A trion with unlike holes: a lower bound from the local energy, built term by term

Particles 1, 2 and 3 move with masses 20, 40 and 1 and charges 1, 1 and −1, and their centre of mass is at rest. The distances of 1 and 2 from 3 are a and b, and from each other u. Throughout, ∇² stands for Σ∇ᵢ²/mᵢ and ∇f·∇g for Σ∇ᵢf·∇ᵢg/mᵢ, summed over the moving particles. E is the ground-state energy. In units with ħ = 1, in which the Coulomb energy of unit charges at unit distance is 1,
  H = −∇²/2 + V, with V = −1/a − 1/b + 1/u.
A large variational calculation gives E ≈ −0.54674 (computed), and the continuum starts at −20/41. The task is to prove a lower bound without a basis set.

The configurations are |a − b| ≤ u ≤ a + b. The cosines of the triangle's angles at 1, 2 and 3 are c₁ = (a² + u² − b²)/(2au), c₂ = (b² + u² − a²)/(2bu) and c = (a² + b² − u²)/(2ab). The lowest state is unique and has no nodes, so it is a function of a, b and u. With Δ = ∇²,
  |∇a|² = 21/20, |∇b|² = 41/40, |∇u|² = 3/40, ∇a·∇b = c, ∇a·∇u = c₁/20, ∇b·∇u = c₂/40, Δa = 21/(10a), Δb = 41/(20b), Δu = 3/(20u).

The local energy of φ = exp(−S) is
  W = Hφ/φ = V + ΔS/2 − |∇S|²/2.
For any state ψ of this form, integration by parts gives ⟨ψ|H − W|ψ⟩ = ∫|∇ψ − ψ∇φ/φ|²/2 ≥ 0, so E ≥ inf W (Barta's inequality). Here S must be finite inside the region. It may have cusps, but no kink across a surface, which would add a delta function to W. W is concave in the coefficients of S, so optimizing them is a convex problem with one constraint for each configuration, and only a few constraints are active. Adding a multiple of f to S changes W at the rate Δf/2 − ∇S·∇f. It can raise the best bound by at most its coefficient times the sum of these rates, weighted by the active constraints' Lagrange multipliers. Limits are for ε → 0⁺. Where W diverges, the constraint is that its leading coefficient is not negative, and the rates are those of that coefficient. The rates use the printed coefficients. Multipliers and optimized values are only computed. The multipliers add up to 1, apart from those where W diverges, and negligible ones are left out. “Proved” means that W ≥ the bound, with its denominators cleared, was verified rigorously for all configurations by Bernstein subdivision. Proved bounds are rounded down, and the gaps and their percentages come from the bounds and E as printed.

Start with S = αa + βb + γu, for which
  W = (21α − 20)/(20a) + (41β − 40)/(40b) + (3γ + 40)/(40u) − 21α²/40 − 41β²/80 − 3γ²/80 − αβc − αγc₁/20 − βγc₂/40.
With γ = 0, β = 0.98 and α = 0.96, E ≥ −1.92 is proved, which leaves a gap of 1.4 to the computed E.
At the optimum, the active constraints are:
  (1) a = 1/ε + 2, b = 2, u = 1/ε (particle 1 far away, in line on the same side of 3): W → −21α²/40 − αβ − αγ/20 − 41β²/80 + βγ/40 − 3γ²/80 + 41β/80 − 1/2, multiplier 0.5
  (2) a = 2, b = 1/ε + 2, u = 1/ε (particle 2 far away, in line on the same side of 3): W → −21α²/40 − αβ + αγ/20 − 41β²/80 − βγ/40 − 3γ²/80 + 21α/40 − 1/2, multiplier 0.5
  (3) a = 2 + ε, b = ε, u = 2 (particle 2 at 3, in line on the same side of 3): εW → 41β/40 − 1, multiplier 1.7
  (4) a = ε, b = 2 + ε, u = 2 (particle 1 at 3, in line on the same side of 3): εW → 1.05α − 1, multiplier 1.6
Constraint (1) lies on a = 1/ε + ℓ, b = ℓ, u = 1/ε for some ℓ, where
  W → (41β − 40)/(40ℓ) − 3(2α/3 − β/3 + γ)²/80 − 61(α + β)²/120.

Each new term comes from a scan of simple ones, with constants sized from the variational wave function. Every candidate in turn is added, with all the coefficients roughly optimized, and one is picked by how much of the gap it closes, with a penalty for a long Δf. The other candidates shown are sampled afterwards, favouring those that gain, but leaving out any that beat it or nearly tie. Pairs of the candidates shown are tried too, though some may be skipped. A pair is kept only if it looks clearly better than those tried that include the term picked and have no tiny coefficient. The search also tries dropping a term that it added earlier, or changing any constant in it. These tries are reported only when they are adopted.

Round 1. About 190 candidates are tried for a term δf, including these:
  f = ab/(a + b + u), Δf = 41a/(20b(a + b + u)) + 21b/(10a(a + b + u)) + 2c/(a + b + u) − a(82 + 40c + c₂)/(20(a + b + u)²) − 3ab/(20u(a + b + u)²) − b(42 + 20c + c₁)/(10(a + b + u)²) + ab(43 + 40c + 2c₁ + c₂)/(10(a + b + u)³).
  f = u²/(1 + a + b), Δf = 9/(20(1 + a + b)) − 21u²/(10a(1 + a + b)²) − 41u²/(20b(1 + a + b)²) − u(2c₁ + c₂)/(10(1 + a + b)²) + u²(83 + 80c)/(20(1 + a + b)³).
  f = a²/(b + u), Δf = 63/(10(b + u)) − 41a²/(20b(b + u)²) − 3a²/(20u(b + u)²) − a(20c + c₁)/(5(b + u)²) + a²(22 + c₂)/(10(b + u)³).
  f = b²/(a + u), Δf = 123/(20(a + u)) − 21b²/(10a(a + u)²) − 3b²/(20u(a + u)²) − b(40c + c₂)/(10(a + u)²) + b²(45 + 4c₁)/(20(a + u)³).
  f = ln(30 + a² + b²), Δf = (7470 + 85a² + 87b² + 80u²)/(20(30 + a² + b²)²).
  f = u²/(10 + a + b), Δf = 9/(20(10 + a + b)) − 21u²/(10a(10 + a + b)²) − 41u²/(20b(10 + a + b)²) − u(2c₁ + c₂)/(10(10 + a + b)²) + u²(83 + 80c)/(20(10 + a + b)³).
With all the coefficients optimized again:
  f | rates at (1), (2), (3), (4) | weighted sum | best δ | bound
  ab/(a + b + u) | −0.73, −0.73, 0.51, 0.53 | 0.99 | 0.57 | −1.38
  u²/(1 + a + b) | 3.4, 3.5, −0.46, −0.47 | 1.9 | no gain (meaning under about 1% of what is left to gain)
  a²/(b + u) | −2.5, 0, −1.0, 0 | −3.0 | −0.17 | −1.64
  b²/(a + u) | 0, −2.5, 0, −1.1 | −3.0 | −0.17 | −1.65
  ln(30 + a² + b²) | 0, 0, 0, 0 | 0 | no gain
  u²/(10 + a + b) | 3.4, 3.5, −0.028, −0.029 | 3.4 | no gain
Keep ab/(a + b + u), so that S = αa + βb + γu + δab/(a + b + u).
With δ = 0.57, γ = 0.4, β = 0.7 and α = 0.67, E ≥ −1.41 is proved, which leaves a gap of 0.86.
At the optimum, the active constraints are:
  (1) a = 1/ε + 2, b = 2, u = 1/ε (particle 1 far away, in line on the same side of 3): multiplier 1
  (2) a = ε, b = ε, u = 2ε (both at 3, in line on opposite sides of 3): εW → 21α/20 + 41β/40 + 3γ/80 + 169δ/1280 − 3/2, multiplier 0.94
  (3) a = ε, b = 2 + ε, u = 2 (particle 1 at 3, in line on the same side of 3): εW → 1.05α + 0.525δ − 1, multiplier 0.68
  (4) a = 2 + ε, b = ε, u = 2 (particle 2 at 3, in line on the same side of 3): εW → 41β/40 + 41δ/80 − 1, multiplier 0.18

Round 2. About 190 candidates are tried for a term ηf, including these:
  f = ln(10 + (a − b)²), Δf = 21(a − b)/(5a(10 + (a − b)²)) − 41(a − b)/(10b(10 + (a − b)²)) + (83 − 80c)/(20(10 + (a − b)²)) + (80c − 83)(a − b)²/(10(10 + (a − b)²)²).
  f = ln(1 + a + b), Δf = 21/(10a(1 + a + b)) + 41/(20b(1 + a + b)) − (83 + 80c)/(40(1 + a + b)²).
  f = a²/(b + u).
  f = (b − u)/(2 + b + u), Δf = 41/(20b(2 + b + u)) − 3/(20u(2 + b + u)) − 41(b − u)/(20b(2 + b + u)²) − 3(b − u)/(20u(2 + b + u)²) − 19/(10(2 + b + u)²) + (22 + c₂)(b − u)/(10(2 + b + u)³).
  f = b²/(0.5 + b), Δf = 41(3 + 6b + 4b²)/(10(1 + 2b)³).
  f = au/(20 + a + b + u).
With all the coefficients optimized again:
  f | rates at (1), (2), (3), (4) | weighted sum | best η | bound
  ln(10 + (a − b)²) | 0, 0, −0.3, −0.29 | −0.26 | no gain
  ln(1 + a + b) | 0, 2.1, 0.35, 0.34 | 2.3 | 0.91 | −0.69
  a²/(b + u) | −2.2, 1.2, 0, −1.0 | −1.3 | no gain
  (b − u)/(2 + b + u) | 0, 0.49, 0, 0.38 | 0.53 | 2.3 | −1.07
  b²/(0.5 + b) | −1.1, 0, 0, 0 | −1.1 | −1.2 | −1.15
  au/(20 + a + b + u) | −0.15, 0, 0.088, −0.0071 | −0.091 | no gain
Keep ln(1 + a + b), so that S = αa + βb + γu + δab/(a + b + u) + η ln(1 + a + b).
With η = 0.9, δ = 1.9, γ = 0.6, β = 0.04 and α = 0.003, E ≥ −0.697 is proved, which leaves a gap of 0.15.
At the optimum, the active constraints are:
  (1) a = 0.85, b = 0.85, u = 1.34 (104° apart as seen from 3): multiplier 0.46
  (2) a = 3.45, b = 0.86, u = 2.59 (in line on the same side of 3): multiplier 0.32
  (3) a = 0.85, b = 3.47, u = 2.62 (in line on the same side of 3): multiplier 0.22
  (4) a = ε, b = 1/ε + ε, u = 1/ε (particle 1 at 3, particle 2 far away, in line on the same side of 3): εW → 1.05α + 0.525δ − 1, multiplier 0.071

Round 3. About 180 candidates are tried for a term ζf, including these:
  f = ln(3 + a − b + u), Δf = 21/(10a(3 + a − b + u)) − 41/(20b(3 + a − b + u)) + 3/(20u(3 + a − b + u)) − (43 − 40c + 2c₁ − c₂)/(20(3 + a − b + u)²).
  f = b/(2 + a + u), Δf = 41/(20b(2 + a + u)) − (40c + c₂)/(20(2 + a + u)²) − 21b/(10a(2 + a + u)²) − 3b/(20u(2 + a + u)²) + b(45 + 4c₁)/(20(2 + a + u)³).
  f = ln(0.5 + (u − a)²), Δf = −21(u − a)/(5a(0.5 + (u − a)²)) + 3(u − a)/(10u(0.5 + (u − a)²)) + (45 − 4c₁)/(20(0.5 + (u − a)²)) + (4c₁ − 45)(u − a)²/(10(0.5 + (u − a)²)²).
  f = abu/(2 + a + b + u)³.
  f = ab/(1 + a + b)², Δf = 41a/(20b(1 + a + b)²) + 21b/(10a(1 + a + b)²) + 2c/(1 + a + b)² − a(41 + 20c)/(5(1 + a + b)³) − 2b(21 + 10c)/(5(1 + a + b)³) + 3ab(83 + 80c)/(20(1 + a + b)⁴).
  f = u²/(1 + u), Δf = 9/(20(1 + u)) − 9u/(20(1 + u)²) + 3u²/(20(1 + u)³).
  f = b(u − a)/(5 + a + u).
With all the coefficients optimized again:
  f | rates at (1), (2), (3), (4) | weighted sum | best ζ | bound
  ln(3 + a − b + u) | −0.064, −0.11, 0.32, 0.35 | 0.031 | 0.91 | −0.680
  b/(2 + a + u) | 0.14, −0.018, −0.20, 0 | 0.015 | no gain
  ln(0.5 + (u − a)²) | −0.39, −1.6, −0.092, 0 | −0.71 | −0.011 | −0.689
  abu/(2 + a + b + u)³ | −0.0027, −0.0047, −0.0045, 0 | −0.0037 | −17 | −0.639
  ab/(1 + a + b)² | −0.052, −0.039, −0.038, 0 | −0.045 | −1.5 | −0.633
  u²/(1 + u) | −0.011, 0.0056, 0.033, 0 | 0.0040 | 8.9 | −0.665
  b(u − a)/(5 + a + u) | 0.013, 0.0092, −0.23, −2.1 | −0.19 | −0.083 | −0.688
Keep ab/(1 + a + b)², so that S = αa + βb + γu + δab/(a + b + u) + η ln(1 + a + b) + ζab/(1 + a + b)².
With ζ = −1.5, η = 1, δ = 2.12, γ = 0.5, β = −0.02 and α = −0.05, E ≥ −0.635 is proved, which leaves a gap of 0.088.
At the optimum, the active constraints are:
  (1) a = 3.44, b = 0.85, u = 2.59 (in line on the same side of 3): multiplier 0.501
  (2) a = 0.88, b = 0.84, u = 1.36 (104° apart as seen from 3): multiplier 0.24
  (3) a = 1/ε², b = 1/ε, u = 1/ε² + 1/ε (both far away, in line on opposite sides of 3): W → −21α²/40 + αβ − αγ/20 + αδ/2 − 41β²/80 − βγ/40 − 41βδ/80 − 3γ²/80 − γδ/80 − 41δ²/320, multiplier 0.12
  (4) a = 0.85, b = 3.47, u = 2.62 (in line on the same side of 3): multiplier 0.07
  (5) a = 0.24, b = 3.25, u = 3.49 (in line on opposite sides of 3): multiplier 0.06
  (6) a = 3.2, b = 0.3, u = 3.5 (in line on opposite sides of 3): multiplier 0.009

Round 4. About 180 candidates are tried for a term κf, including these:
  f = (b − u)/(5 + b + u), Δf = 41/(20b(5 + b + u)) − 3/(20u(5 + b + u)) − 41(b − u)/(20b(5 + b + u)²) − 3(b − u)/(20u(5 + b + u)²) − 19/(10(5 + b + u)²) + (22 + c₂)(b − u)/(10(5 + b + u)³).
  f = (b − u)/(10 + b + u), Δf = 41/(20b(10 + b + u)) − 3/(20u(10 + b + u)) − 41(b − u)/(20b(10 + b + u)²) − 3(b − u)/(20u(10 + b + u)²) − 19/(10(10 + b + u)²) + (22 + c₂)(b − u)/(10(10 + b + u)³).
  f = (a − b)/(10 + a + b), Δf = 21/(10a(10 + a + b)) − 41/(20b(10 + a + b)) − 21(a − b)/(10a(10 + a + b)²) − 41(a − b)/(20b(10 + a + b)²) − 1/(20(10 + a + b)²) + (83 + 80c)(a − b)/(20(10 + a + b)³).
  f = b(u − a)/(2 + a + u).
  f = (a − b)²/(10 + u)², Δf = 21(a − b)/(5a(10 + u)²) − 41(a − b)/(10b(10 + u)²) + (83 − 80c)/(20(10 + u)²) − 3(a − b)²/(10u(10 + u)³) + (a − b)(c₂ − 2c₁)/(5(10 + u)³) + 9(a − b)²/(20(10 + u)⁴).
With all the coefficients optimized again:
  f | rates at (1), (2), (3), (4), (5), (6) | weighted sum | best κ | bound
  (b − u)/(5 + b + u) | −0.027, 0.077, 0, −0.092, 0.082, 0.40 | 0.0070 | no gain
  (b − u)/(10 + b + u) | −0.012, 0.049, 0, −0.064, 0.058, 0.24 | 0.0069 | 0.32 | −0.632
  (a − b)/(10 + a + b) | −0.0474, 0.000528, 0, 0.0480, 0.275, −0.185 | −0.0054 | no gain
  b(u − a)/(2 + a + u) | −0.0022, 0.048, 0, −0.35, −2.3, 0.18 | −0.15 | −0.016 | −0.632
  (a − b)²/(10 + u)² | −0.030, 0.020, 0, −0.031, −0.066, −0.032 | −0.017 | −3.9 | −0.613
Keep (a − b)²/(10 + u)², so that S = αa + βb + γu + δab/(a + b + u) + η ln(1 + a + b) + ζab/(1 + a + b)² + κ(a − b)²/(10 + u)².
With κ = −4, ζ = −2, η = 0.94, δ = 1.87, γ = 0.3, β = 0.09 and α = 0.054, E ≥ −0.616 is proved, which leaves a gap of 0.069.
At the optimum, the active constraints are:
  (1) a = 2.02, b = 0.87, u = 1.97 (74° apart as seen from 3): multiplier 0.71
  (2) a = 2.7, b = 7.8, u = 5.1 (in line on the same side of 3): multiplier 0.16
  (3) a = 0.83, b = 1.91, u = 1.9 (77° apart as seen from 3): multiplier 0.07
  (4) a = 0.23, b = 1.92, u = 2.15 (in line on opposite sides of 3): multiplier 0.06

Round 5. About 180 candidates are tried for a term νf, including these:
  f = u²/(1 + u).
  f = b²/(20 + a + u), Δf = 123/(20(20 + a + u)) − 21b²/(10a(20 + a + u)²) − 3b²/(20u(20 + a + u)²) − b(40c + c₂)/(10(20 + a + u)²) + b²(45 + 4c₁)/(20(20 + a + u)³).
  f = (a − b)²/(1 + a + b)³.
  f = ln(2 + a + u), Δf = 21/(10a(2 + a + u)) + 3/(20u(2 + a + u)) − (45 + 4c₁)/(40(2 + a + u)²).
  f = ln(1 + (a − b)²), Δf = 21(a − b)/(5a(1 + (a − b)²)) − 41(a − b)/(10b(1 + (a − b)²)) + (83 − 80c)/(20(1 + (a − b)²)) + (80c − 83)(a − b)²/(10(1 + (a − b)²)²).
  f = bu/(20 + a + b + u).
  f = ln(2 + a²), Δf = 63/(10(2 + a²)) − 21a²/(5(2 + a²)²).
The rates are left out, because not all their weighted sums are reliable.
With all the coefficients optimized again:
  f | best ν | bound
  u²/(1 + u) | 8.2 | −0.599
  b²/(20 + a + u) | no gain
  (a − b)²/(1 + a + b)³ | −0.65 | −0.610
  ln(2 + a + u) | 0.11 | −0.612
  ln(1 + (a − b)²) | −0.0056 | −0.610
  bu/(20 + a + b + u) | no gain
  ln(2 + a²) | −0.0075 | −0.612
Keep u²/(1 + u), so that S = αa + βb + γu + δab/(a + b + u) + η ln(1 + a + b) + ζab/(1 + a + b)² + κ(a − b)²/(10 + u)² + νu²/(1 + u).
With ν = 8, κ = −3, ζ = −1.6, η = 0.87, δ = 1.8, γ = −7, β = 0.093 and α = 0.065, E ≥ −0.601 is proved, which leaves a gap of 0.054.

In all, S = 0.065a + 0.093b − 7u + 1.8ab/(a + b + u) + 0.87 ln(1 + a + b) − 1.6ab/(1 + a + b)² − 3(a − b)²/(10 + u)² + 8u²/(1 + u)
gives E ≥ −0.601. The gap is 4.0% of the first one, and 92% of the binding energy. Optimized, all the terms give −0.599, and leaving out one that was added earlier would give:
  without ab/(a + b + u): −1.89
  without ln(1 + a + b): −1.15
  without ab/(1 + a + b)²: −0.659
  without (a − b)²/(10 + u)²: −0.628